How much do the electrons of U⁵⁰⁺ repel?

U⁵⁰⁺ (molybdenum-like uranium) has 42 electrons and a fixed nucleus, with H = Σᵢ(−½∇ᵢ² − 92/rᵢ) + W (continuum, nonrelativistic, atomic units), where W sums 1/rᵢⱼ over 861 pairs. Bound ⟨W⟩ and ⟨Σ1/rᵢ⟩ in an exact ground state, of energy E.

Bounds are rounded outwards (lower ones down, upper ones up). The gap and percentages come from the printed numbers.

The Hartree–Fock determinant [Kr] 4d⁶ ⁵D gives E ≤ −23902. So for any number t, a lower bound L on H + tW gives, in the ground state, t⟨W⟩ ≥ L − E ≥ L + 23902. Smearing the 42 electrons to Gaussians of width s lowers their repulsion, and their difference from a screening charge (charges q shaped like exp(−r²/a²)) has a positive Coulomb energy. Dropping that square gives Onsager's inequality W ≥ Σᵢu(rᵢ) − D, with u(r) = maxₛ[Σq erf(r/√(a² + s²))/r − 1/(√(2π)s)] and D = ΣΣqq′/√(π(a² + a′²)). That leaves independent electrons, whose lowest levels we add up. At t = 0, (q, a) = (1.6, 0.016), (5.5, 0.043), (16.2, 0.11), (18.5, 0.27) gives D ≤ 4836.15 (the unrounded sum of self-energies near 63.8, 281, 952, 506 and cross terms near 216, 263, 123, 851, 420, 1160). At a few radii, with one term for each Gaussian and the smeared electron's self-energy last, adding the terms as rounded:

r | best s | u(r) | screened charge 92 − ru
0.01 | 0.011 | 85 + 137 + 165 + 77 − 36 = 428 | 87.7
0.02 | 0.014 | 65 + 129 + 163 + 77 − 28 = 406 | 83.9
0.05 | 0.023 | 31.6 + 93.8 + 152.5 + 76.2 − 17.3 = 336.8 | 75.2
0.1 | 0.037 | 16.0 + 54.3 + 125.9 + 73.3 − 10.8 = 258.7 | 66.1
0.2 | 0.066 | 8.0 + 27.5 + 78.8 + 63.9 − 6.0 = 172.2 | 57.6
0.5 | 0.18 | 3.20 + 11.00 + 32.37 + 35.91 − 2.22 = 80.26 | 51.9

Lower bounds on the filled levels of −½∇² − 92/r + u are 1s² −3818.64, 2s² −746.05, 2p⁶ −727.00, 3s² −256.60, 3p⁶ −247.27, 3d¹⁰ −229.67, 4s² −120.91, 4p⁶ −116.55, 4d⁶ −108.60, so E ≥ −19377.62 − 4836.15 ≥ −24214. That gap, 312 or 1.3% of the upper bound's size, gets divided by t, so t can't be small, while a large t distorts the atom.

The ground state's kinetic energy is |E| (virial theorem), so rescaling it gives the sharper 2|E| − t⟨W⟩ ≤ 2√(|E||L|). As |E| − √(|E||L|) grows with |E| here, 23902 may stand for |E|. The table shows both versions.

t | L | ⟨W⟩, plain | ⟨W⟩, rescaled
−1 | −29095 | ≤ 5193 | ≤ 4938
−0.95 | −28831 | ≤ 5189 | ≤ 4946
−0.7 | −27540 | ≤ 5198 | ≤ 5014
−0.5 | −26546 | ≤ 5288 | ≤ 5150
−0.2 | −25120 | ≤ 6090 | ≤ 6015
0.15 | −23559 | ≥ 2286 | ≥ 2294
0.3 | −22924 | ≥ 3260 | ≥ 3294
0.5 | −22110 | ≥ 3584 | ≥ 3653
0.7 | −21336 | ≥ 3665 | ≥ 3769
1 | −20251 | ≥ 3651 | ≥ 3802
1.5 | −18698 | ≥ 3469 | ≥ 3682

At t = −1, the repulsion is gone, and L = −92²(2/2 + 8/8 + 18/18 + 14/32). Hence ⟨W⟩ ≤ 2(23902 − √(23902 × 29095))/(−1) ≤ 4938.

At t = 1, with u and D multiplied by 2, (q, a) = (1.9, 0.017), (6.1, 0.05), (17.1, 0.14), (16.7, 0.44) gives 2D ≤ 7611.63 (the unrounded sum of self-energies near 169, 594, 1666, 506 and cross terms near 495, 520, 163, 1583, 519, 1396) and, per electron, the lower bounds 1s² −3511.86, 2s² −520.83, 2p⁶ −488.52, 3s² −105.23, 3p⁶ −91.61, 3d¹⁰ −65.60, 4s² −23.29, 4p⁶ −18.77, 4d⁶ −11.12, so H + tW ≥ −12638.54 − 7611.63 ≥ −20251. Hence ⟨W⟩ ≥ 2(23902 − √(23902 × 20251))/1 ≥ 3802.

So 3802 ≤ ⟨W⟩ ≤ 4938, around the determinant's 4697. The width is 24% of that value and 3.6 times the energy gap, and rescaling removed 25% of the plain interval. The virial theorem also gives 92⟨Σ1/rᵢ⟩ = ⟨W⟩ + 2|E|, so ⟨Σ1/rᵢ⟩ is between (3802 + 47804)/92 ≥ 560 and (4938 + 48428)/92 ≤ 581. The determinant has 2 × 91.4 + 2 × 21.7 + 6 × 21.7 + 2 × 8.7 + 6 × 8.6 + 10 × 8.6 + 2 × 4.3 + 6 × 4.3 + 6 × 4.2 ≈ 571, subshell by subshell. The ratio of repulsion to nuclear attraction, ⟨W⟩/(⟨W⟩ + 2|E|), lies between 0.072 and 0.094.